Anticommutation bounds for the Γ model on a Möbius ladder with 7 rungs

With Pauli matrices X, Y, Z on 14 sites, H is the sum of
−YᵢZⱼ − ZᵢYⱼ on i–j = 1–2, 3–4, 5–6, 7–14, 8–9, 10–11, 12–13
−XᵢZⱼ − ZᵢXⱼ on i–j = 1–8, 2–9, 3–10, 4–11, 5–12, 6–7, 13–14
−XᵢYⱼ − YᵢXⱼ on i–j = 1–14, 2–3, 4–5, 6–13, 7–8, 9–10, 11–12
Bound its lowest eigenvalue E₀.

Bounds, including those on the stars' eigenvalues, are rounded outwards (lower ones down, upper ones up). Percentages come from the printed bounds.

The 42 terms alone give E₀ ≥ −42×1 = −42. If strings P anticommute in pairs, (Σ cP)² = Σ c². Split H into such groups, and add up their minima:
  −Y₁Z₂ − Z₁X₈ − X₁Y₁₄ ≥ −√3
  −Z₁Y₂ − Z₂X₉ − X₂Y₃ ≥ −√3
  −Y₃Z₄ − Z₃X₁₀ − Y₂X₃ ≥ −√3
  −Z₃Y₄ − Z₄X₁₁ − X₄Y₅ ≥ −√3
  −Y₅Z₆ − Z₅X₁₂ − Y₄X₅ ≥ −√3
  −Z₅Y₆ − Z₆X₇ − X₆Y₁₃ ≥ −√3
  −Y₇Z₁₄ − X₆Z₇ − X₇Y₈ ≥ −√3
  −Z₇Y₁₄ − X₁₃Z₁₄ − Y₁X₁₄ ≥ −√3
  −Y₈Z₉ − X₁Z₈ − Y₇X₈ ≥ −√3
  −Z₈Y₉ − X₂Z₉ − X₉Y₁₀ ≥ −√3
  −Y₁₀Z₁₁ − X₃Z₁₀ − Y₉X₁₀ ≥ −√3
  −Z₁₀Y₁₁ − X₄Z₁₁ − X₁₁Y₁₂ ≥ −√3
  −Y₁₂Z₁₃ − X₅Z₁₂ − Y₁₁X₁₂ ≥ −√3
  −Z₁₂Y₁₃ − Z₁₃X₁₄ − Y₆X₁₃ ≥ −√3
So E₀ ≥ −14×√3 ≥ −24.249.

Or split H into stars, each with half of each of one site's bonds. Their lowest eigenvalues are at least −1.708 for {1…14}, so E₀ ≥ −23.912.

From above, take a stabilizer state with X₄Z₁₁ = Z₄X₁₁ = X₅Z₁₂ = Z₅X₁₂ = X₁Y₁₄ = Y₁X₁₄ = X₂Y₃ = Y₂X₃ = X₆Y₁₃ = Y₆X₁₃ = X₇Y₈ = Y₇X₈ = X₉Y₁₀ = Y₉X₁₀ = +1. The other 28 terms average 0, as each anticommutes with one of these (Y₁Z₂ with X₁Y₁₄, Z₁Y₂ with X₁Y₁₄, Y₃Z₄ with X₄Z₁₁, Z₃Y₄ with X₄Z₁₁, Y₅Z₆ with X₅Z₁₂, Z₅Y₆ with X₅Z₁₂, Y₇Z₁₄ with X₁Y₁₄, Z₇Y₁₄ with Y₁X₁₄, …). So E₀ ≤ −14×1 = −14.

A Lanczos vector on 16,384 states certifies E₀ ≤ −20.66869. Relative to that upper bound, the groups are 17% off, the stars 16% and the stabilizer state 32%. A moment bound minimizes ⟨H⟩ requiring only ⟨O†O⟩ ≥ 0, for O in the span of 1 and:
  the 42 single Paulis (420 moments after symmetry): E₀ ≥ −41.555, 101% off
  the 42 terms, knowing only which anticommute (Lovász): E₀ ≥ −24.249, 17% off
  the terms, with their true products (399 moments, 0.1 s): E₀ ≥ −24.249, 17% off

Uncertified means of each type of term:
term | Lovász | last relaxation | a ground state
YZ | 0.577 | 0.577 | 0.504
ZY | 0.577 | 0.577 | 0.496
XZ | 0.577 | 0.577 | 0.475
ZX | 0.577 | 0.577 | 0.479
XY | 0.577 | 0.577 | 0.502
YX | 0.577 | 0.577 | 0.497